The minimal polynomial of five Pauli strings on two qubits

Each site has a spin ½ with Pauli matrices X, Y, Z, and a string is a product of these. Without writing a matrix, find the lowest eigenvalue E₀ of
  (a) H = −3X₁ − 2X₁X₂ − 3Z₁X₂ + Z₁Z₂ + X₁Y₂
  (b) H = X₁ + 2X₁X₂ + Z₁X₂ + 2Z₁Z₂ − X₁Y₂
  (c) H = −X₁ + 2X₁X₂ + 2Z₁X₂ − Z₁Z₂ − X₁Y₂
  (d) H = X₁ + X₁X₂ + Z₁X₂ − Z₁Z₂ − X₁Y₂

Bounds are rounded outwards (lower ones down, upper ones up). Percentages come from the rounded numbers as printed, and are rounded up.

(a) In H², only commuting pairs leave cross terms:
  2(−3X₁)(−2X₁X₂) = 12X₂
  2(−3X₁)(X₁Y₂) = −6Y₂
  2(−2X₁X₂)(Z₁Z₂) = 4Y₁Y₂
  2(−3Z₁X₂)(X₁Y₂) = 6Y₁Z₂
  2(Z₁Z₂)(X₁Y₂) = 2Y₁X₂
Multiplying on,
  H² = 24 + 12X₂ + 2Y₁X₂ + 6Y₁Z₂ − 6Y₂ + 4Y₁Y₂
  H³ = −102X₁ − 88X₁X₂ − 78Z₁X₂ + 34Z₁Z₂ + 62X₁Y₂ − 36Z₁ − 12Z₁Y₂ − 12X₁Z₂
  H⁴ = 812 + 576X₂ + 96Y₁X₂ + 288Y₁Z₂ − 288Y₂ + 192Y₁Y₂

Try H⁴ = a + bH + cH² + dH³. Four of the coefficients require
  X₂: 12c = 576
  Z₁: −36d = 0
  constant: a + 24c = 812
  X₁: −3b − 102d = 0
The only solution is a = −340, b = 0, c = 48, d = 0, and it fits every string. No lower degree works, so the eigenvalues are exactly the roots of x⁴ − 48x² + 340. The largest x² is 24 + 2√59 ≈ 39.3623, so E₀ = −√(24 + 2√59).

For comparison, take the state (unnormalized, with Z = 1 on ↑):
  (4 + i)|↑↑⟩ + 5|↑↓⟩ + (3 + 2i)|↓↑⟩ + (2 − i)|↓↓⟩ on sites 1 and 2, with ⟨X₁⟩ = 4/5, ⟨X₁X₂⟩ = 11/15, ⟨X₁Y₂⟩ = −8/15, ⟨Z₁X₂⟩ = 8/15, ⟨Z₁Z₂⟩ = −4/15
This gives ⟨H⟩ = −3·(4/5) − 2·(11/15) − 3·(8/15) − 4/15 − 8/15 = −94/15 ≤ −6.2666. So −6.274 ≤ E₀ ≤ −6.2739, and that state misses at most 0.12% of E₀.

(b) The cross terms are
  2(X₁)(2X₁X₂) = 4X₂
  2(X₁)(−X₁Y₂) = −2Y₂
  2(2X₁X₂)(2Z₁Z₂) = −8Y₁Y₂
  2(Z₁X₂)(−X₁Y₂) = 2Y₁Z₂
  2(2Z₁Z₂)(−X₁Y₂) = −4Y₁X₂
Multiplying on,
  H² = 11 + 4X₂ − 4Y₁X₂ + 2Y₁Z₂ − 2Y₂ − 8Y₁Y₂
  H³ = 21X₁ + 42X₁X₂ + 13Z₁X₂ + 42Z₁Z₂ − 23X₁Y₂ + 4Z₁ + 4Z₁Y₂ − 8X₁Z₂
  H⁴ = 225 + 88X₂ − 88Y₁X₂ + 44Y₁Z₂ − 44Y₂ − 176Y₁Y₂

Try H⁴ = a + bH + cH² + dH³. Four of the coefficients require
  X₂: 4c = 88
  Z₁: 4d = 0
  constant: a + 11c = 225
  X₁: b + 21d = 0
The only solution is a = −17, b = 0, c = 22, d = 0, which fits every string and gives x⁴ − 22x² + 17. The largest x² is 11 + 2√26 ≈ 21.1980, so E₀ = −√(11 + 2√26).

For comparison, take the state:
  (1 + i)|↑↑⟩ + (5 − 3i)|↑↓⟩ − 6|↓↑⟩ − 2|↓↓⟩ on sites 1 and 2, with ⟨X₁⟩ = −8/19, ⟨X₁X₂⟩ = ⟨Z₁Z₂⟩ = −16/19, ⟨X₁Y₂⟩ = 10/19, ⟨Z₁X₂⟩ = −5/19
This gives ⟨H⟩ = −8/19 + 2·(−16/19) − 5/19 + 2·(−16/19) − 10/19 = −87/19 ≤ −4.5789. So −4.6042 ≤ E₀ ≤ −4.6041, and that state misses at most 0.55% of E₀.

(c) The cross terms are
  2(−X₁)(2X₁X₂) = −4X₂
  2(−X₁)(−X₁Y₂) = 2Y₂
  2(2X₁X₂)(−Z₁Z₂) = 4Y₁Y₂
  2(2Z₁X₂)(−X₁Y₂) = 4Y₁Z₂
  2(−Z₁Z₂)(−X₁Y₂) = 2Y₁X₂
Multiplying on,
  H² = 11 − 4X₂ + 2Y₁X₂ + 4Y₁Z₂ + 2Y₂ + 4Y₁Y₂
  H³ = −21X₁ + 30X₁X₂ + 26Z₁X₂ − 21Z₁Z₂ − 23X₁Y₂ − 8Z₁ + 8Z₁Y₂ + 8X₁Z₂
  H⁴ = 177 − 88X₂ + 44Y₁X₂ + 88Y₁Z₂ + 44Y₂ + 88Y₁Y₂

Try H⁴ = a + bH + cH² + dH³. Four of the coefficients require
  X₂: −4c = −88
  Z₁: −8d = 0
  constant: a + 11c = 177
  X₁: −b − 21d = 0
The only solution is a = −65, b = 0, c = 22, d = 0, which fits every string and gives x⁴ − 22x² + 65. The largest x² is 11 + 2√14 ≈ 18.4833, so E₀ = −√(11 + 2√14).

For comparison, take the state:
  6|↑↑⟩ − 4|↑↓⟩ + (1 + 2i)|↓↑⟩ + (−4 + 3i)|↓↓⟩ on sites 1 and 2, with ⟨X₁⟩ = 22/41, ⟨X₁X₂⟩ = −28/41, ⟨X₁Y₂⟩ = 26/41, ⟨Z₁X₂⟩ = −26/41, ⟨Z₁Z₂⟩ = 20/41
This gives ⟨H⟩ = −22/41 + 2·(−28/41) + 2·(−26/41) − 20/41 − 26/41 = −176/41 ≤ −4.2926. So −4.2993 ≤ E₀ ≤ −4.2992, and that state misses at most 0.16% of E₀.

(d) The cross terms are
  2(X₁)(X₁X₂) = 2X₂
  2(X₁)(−X₁Y₂) = −2Y₂
  2(X₁X₂)(−Z₁Z₂) = 2Y₁Y₂
  2(Z₁X₂)(−X₁Y₂) = 2Y₁Z₂
  2(−Z₁Z₂)(−X₁Y₂) = 2Y₁X₂
Multiplying on,
  H² = 5 + 2X₂ + 2Y₁X₂ + 2Y₁Z₂ − 2Y₂ + 2Y₁Y₂
  H³ = 9X₁ + 9X₁X₂ + 7Z₁X₂ − 9Z₁Z₂ − 11X₁Y₂ + 2Z₁ + 2Z₁Y₂ + 2X₁Z₂
  H⁴ = 45 + 20X₂ + 20Y₁X₂ + 20Y₁Z₂ − 20Y₂ + 20Y₁Y₂

Try H⁴ = a + bH + cH² + dH³. Four of the coefficients require
  X₂: 2c = 20
  Z₁: 2d = 0
  constant: a + 5c = 45
  X₁: b + 9d = 0
The only solution is a = −5, b = 0, c = 10, d = 0, which fits every string and gives x⁴ − 10x² + 5. The largest x² is 5 + 2√5 ≈ 9.4721, so E₀ = −√(5 + 2√5).

For comparison, take the state:
  (4 + 5i)|↑↑⟩ + (2 − 2i)|↑↓⟩ + (−4 − i)|↓↑⟩ − 7|↓↓⟩ on sites 1 and 2, with ⟨X₁⟩ = −14/23, ⟨X₁X₂⟩ = −68/115, ⟨X₁Y₂⟩ = 18/23, ⟨Z₁X₂⟩ = −12/23, ⟨Z₁Z₂⟩ = 13/23
This gives ⟨H⟩ = −14/23 − 68/115 − 12/23 − 13/23 − 18/23 = −353/115 ≤ −3.0695. So −3.0777 ≤ E₀ ≤ −3.0776, and that state misses at most 0.27% of E₀.